A one-dimensional cluster A₂B₂C with contact forces

The real line holds two bosons A of mass 1, two bosons B of mass 4 and a fixed centre C. H = Σpᵢ²/2mᵢ + Σgᵢⱼδ(xᵢ − xⱼ) over ten pairs (ħ = 1), where g(AA) = −4, g(AB) = −1, g(AC) = −3, g(BB) = −2 and g(BC) = −2. Is A₂B₂C stable, and where is the bottom E of its spectrum?

Decimal bounds, including those on the margin of stability, are rounded outwards (lower ones down, upper ones up). Percentages come from the printed bounds.

A pair of reduced mass μ has the cusp exp(−κ|x|), with κ = −μg: κ(AA) = 4 × 1/2 = 2, κ(AB) = 1 × 4/5 = 4/5, κ(AC) = 3 × 1 = 3, κ(BB) = 2 × 2 = 4 and κ(BC) = 2 × 4 = 8. So A₂ is bound at −½ × 2 × 4 = −4, AB is bound at −½ × 4/5 × 1 = −2/5, AC is bound at −½ × 3 × 3 = −9/2, B₂ is bound at −½ × 4 × 2 = −4 and BC is bound at −½ × 8 × 2 = −8.

Share each particle's kinetic energy equally among its attractive pairs (four for A, four for B), which then have reduced masses μ(AA) = 2, μ(AB) = 16/5, μ(AC) = 4, μ(BB) = 8 and μ(BC) = 16. That gives E ≥ −Σμg²/2 = −692/5 = −138.4000.

Barta: E is at least the least Hψ/ψ of any positive ψ. The product ψ of the ten cusps cancels every δ, and decays in each gap at the rate a = Σκ of the pairs spanning it. With vᵢ = −∂ᵢ ln ψ/mᵢ, the 16 orderings up to reflection have
ordering | a | v | Hψ/ψ = −Σ½mv² | probability
AABBC | 33/5, 46/5, 98/5, 22 | −33/5, −13/5, −13/5, −3/5, 0 | −197/5 | 0.0852
AABCB | 33/5, 46/5, 98/5, 68/5 | −33/5, −13/5, −13/5, 0, 17/5 | −309/5 | 0.1378
AACBB | 33/5, 46/5, 96/5, 68/5 | −33/5, −13/5, 0, 7/5, 17/5 | −261/5 | 0.1406
ABABC | 33/5, 93/5, 98/5, 22 | −33/5, −3, −1, −3/5, 0 | −41 | 0.0421
ABACB | 33/5, 93/5, 98/5, 68/5 | −33/5, −3, −1, 0, 17/5 | −317/5 | 0.0681
ABBAC | 33/5, 93/5, 113/5, 22 | −33/5, −3, −1, 3/5, 0 | −1049/25 | 0.0365
ABBCA | 33/5, 93/5, 113/5, 33/5 | −33/5, −3, −1, 0, 33/5 | −1589/25 | 0.1218
ABCAB | 33/5, 93/5, 93/5, 68/5 | −33/5, −3, 0, 5, 17/5 | −377/5 | 0.0718
ABCBA | 33/5, 93/5, 93/5, 33/5 | −33/5, −3, 0, 3, 33/5 | −1989/25 | 0.0740
ACABB | 33/5, 113/5, 96/5, 68/5 | −33/5, 0, 17/5, 7/5, 17/5 | −273/5 | 0.0572
ACBAB | 33/5, 113/5, 93/5, 68/5 | −33/5, 0, 1, 5, 17/5 | −297/5 | 0.0591
BAABC | 68/5, 93/5, 98/5, 22 | −17/5, −5, −1, −3/5, 0 | −921/25 | 0.0204
BAACB | 68/5, 93/5, 98/5, 68/5 | −17/5, −5, −1, 0, 17/5 | −1481/25 | 0.0331
BABAC | 68/5, 93/5, 113/5, 22 | −17/5, −5, −1, 3/5, 0 | −189/5 | 0.0177
BACAB | 68/5, 93/5, 93/5, 68/5 | −17/5, −5, 0, 5, 17/5 | −1781/25 | 0.0174
BBAAC | 68/5, 96/5, 113/5, 22 | −17/5, −7/5, −17/5, 3/5, 0 | −33 | 0.0172
The least value, in ABCBA, proves E ≥ −1989/25 = −79.5600. The probabilities go as 1/Πa, halved for ABCBA and BACAB with no separate mirror image, and averaging with their unrounded values gives E ≤ −57.6509.

The v need not be a gradient. Squaring ∂ᵢ + mᵢvᵢ proves E ≥ −max Σ½mv² whenever the separation speeds of two neighbours, before and after their exchange, add up to at least −2g: 8 for AA, 2 for AB, 6 for AC, 4 for BB and 4 for BC. The centre C keeps v = 0. The optimum rounds to this, with v reversed and negated in mirror images.
ordering | v | Σ½mv²
AABBC | −7.75, −3.75, −3.12, −1.12, 0 | 59.0401
AABCB | −7.21, −3.21, −2.39, 0, 2.88 | 59.1571
AACBB | −6.89, −2.89, 0, 1.61, 3.61 | 59.1605
ABABC | −7.33, −3.66, −2.29, −1.2, 0 | 59.1577
ABACB | −6.79, −3.06, −1.88, 0, 2.8 | 59.22645
ABBAC | −7.19, −3.69, −1.69, −0.78, 0 | 59.09665
ABBCA | −6.25, −3.34, −1.34, 0, 5.22 | 59.05785
ABCAB | −5.91, −2.5, 0, 4.12, 3.21 | 59.05945
ABCBA | −5.57, −2.66, 0, 2.66, 5.57 | 59.3273
ACABB | −5.69, 0, 3.11, 1.92, 3.92 | 59.1297
ACBAB | −5.51, 0, 1.5, 4.69, 3.78 | 59.2549
BAABC | −4.27, −5.94, −1.94, −1.26, 0 | 59.1646
BAACB | −3.75, −5.48, −1.48, 0, 2.74 | 59.2506
BABAC | −4.24, −5.74, −1.81, −0.49, 0 | 59.10125
BACAB | −3.11, −4.52, 0, 4.52, 3.11 | 59.1188
BBAAC | −4.38, −2.38, −4.31, −0.31, 0 | 59.0337
In ABBCA, for instance, AB has 2.91 − 0.91 = 2 with BABCA, BB has 2 × 2 = 4, BC has 1.34 + 2.66 = 4 with ABCBA and CA has 5.22 + 0.78 = 6 with ABBAC. Hence E ≥ −59.3273.

For an upper bound, let the rate in a gap depend freely on the two groups that it separates: a = 6.3 for A–AB₂C, 13.5 for B–A₂BC, 24.8 for C–A₂B₂, 9.5 for A₂–B₂C, 18.2 for AB–ABC, 24.1 for AC–AB₂, 20.6 for B₂–A₂C and 20.2 for BC–A₂B.
ordering | probability, rounded to sum to 1 | v | Σ½mv² | contacts Σga
AABBC | 0.0751 | −6.3, −3.2, −2.675, −1.15, 0 | 41.92 | −25.2 − 9.5 − 40.4 − 49.6 = −124.7
AABCB | 0.1379 | −6.3, −3.2, −2.675, 0, 3.375 | 62.06 | −25.2 − 9.5 − 40.4 − 27 = −102.1
AACBB | 0.1352 | −6.3, −3.2, 0, 1.775, 3.375 | 54.05 | −25.2 − 28.5 − 41.2 − 27 = −121.9
ABABC | 0.0392 | −6.3, −2.975, −2, −1.15, 0 | 42.19 | −6.3 − 18.2 − 20.2 − 49.6 = −94.3
ABACB | 0.0720 | −6.3, −2.975, −2, 0, 3.375 | 62.33 | −6.3 − 18.2 − 60.6 − 27 = −112.1
ABBAC | 0.0329 | −6.3, −2.975, −1.475, −0.7, 0 | 42.14 | −6.3 − 36.4 − 24.1 − 74.4 = −141.2
ABBCA | 0.1293 | −6.3, −2.975, −1.475, 0, 6.3 | 61.74 | −6.3 − 36.4 − 48.2 − 18.9 = −109.8
ABCAB | 0.0799 | −6.3, −2.975, 0, 4.7, 3.375 | 71.37 | −6.3 − 36.4 − 54.6 − 13.5 = −110.8
ABCBA | 0.0856 | −6.3, −2.975, 0, 2.975, 6.3 | 75.09 | −6.3 − 36.4 − 36.4 − 6.3 = −85.4
ACABB | 0.0533 | −6.3, 0, 3.5, 1.775, 3.375 | 55.05 | −18.9 − 72.3 − 20.6 − 27 = −138.8
ACBAB | 0.0603 | −6.3, 0, 1.475, 4.7, 3.375 | 58.02 | −18.9 − 48.2 − 18.2 − 13.5 = −98.8
BAABC | 0.0183 | −3.375, −4.7, −2, −1.15, 0 | 38.47 | −13.5 − 72.8 − 20.2 − 49.6 = −156.1
BAACB | 0.0336 | −3.375, −4.7, −2, 0, 3.375 | 58.61 | −13.5 − 72.8 − 60.6 − 27 = −173.9
BABAC | 0.0153 | −3.375, −4.7, −1.475, −0.7, 0 | 38.42 | −13.5 − 18.2 − 24.1 − 74.4 = −130.2
BACAB | 0.0186 | −3.375, −4.7, 0, 4.7, 3.375 | 67.65 | −13.5 − 54.6 − 54.6 − 13.5 = −136.2
BBAAC | 0.0135 | −3.375, −1.775, −3.5, −0.7, 0 | 35.45 | −27 − 20.6 − 96.4 − 74.4 = −218.4
The unrounded entries give E ≤ −58.1442, and sums of 3, 8 and 24 such functions, with identical particles told apart and then symmetrized, give −58.2240, −58.3555 and −58.5701 (3.4 s).

Against E ≤ −58.5701, relative gaps are 136% for shared kinetic energy, 36% for Barta and 1.0% for the unrounded v, whose bound is −59.1553 (30 ms). Uncertified, the optimum's multipliers (and the trial state) give probability 0.139 (0.138) to AABCB, 0.141 (0.136) to ABBCA and 0.133 (0.134) to AACBB, the trial state's three likeliest orderings, while ⟨δ⟩ is 3.64 (3.54) for AA, 4.04 (3.96) for AB, 5.00 (4.94) for AC, 7.51 (7.38) for BB and 10.64 (10.66) for BC.

The same bound on the fragments gives thresholds of at least −37.2679 for A + AB₂C, at least −32.3005 for B + A₂BC, at least −31.0400 for A₂ + B₂C, at least −22.0625 for B₂ + A₂C, at least −15.3981 for AB + ABC, at least −13.7232 for BC + A₂B, at least −13.1828 for C + A₂B₂ and at least −9.9866 for AC + AB₂. So A₂B₂C is stable, by at least 21.3022, or about 36% of |E|.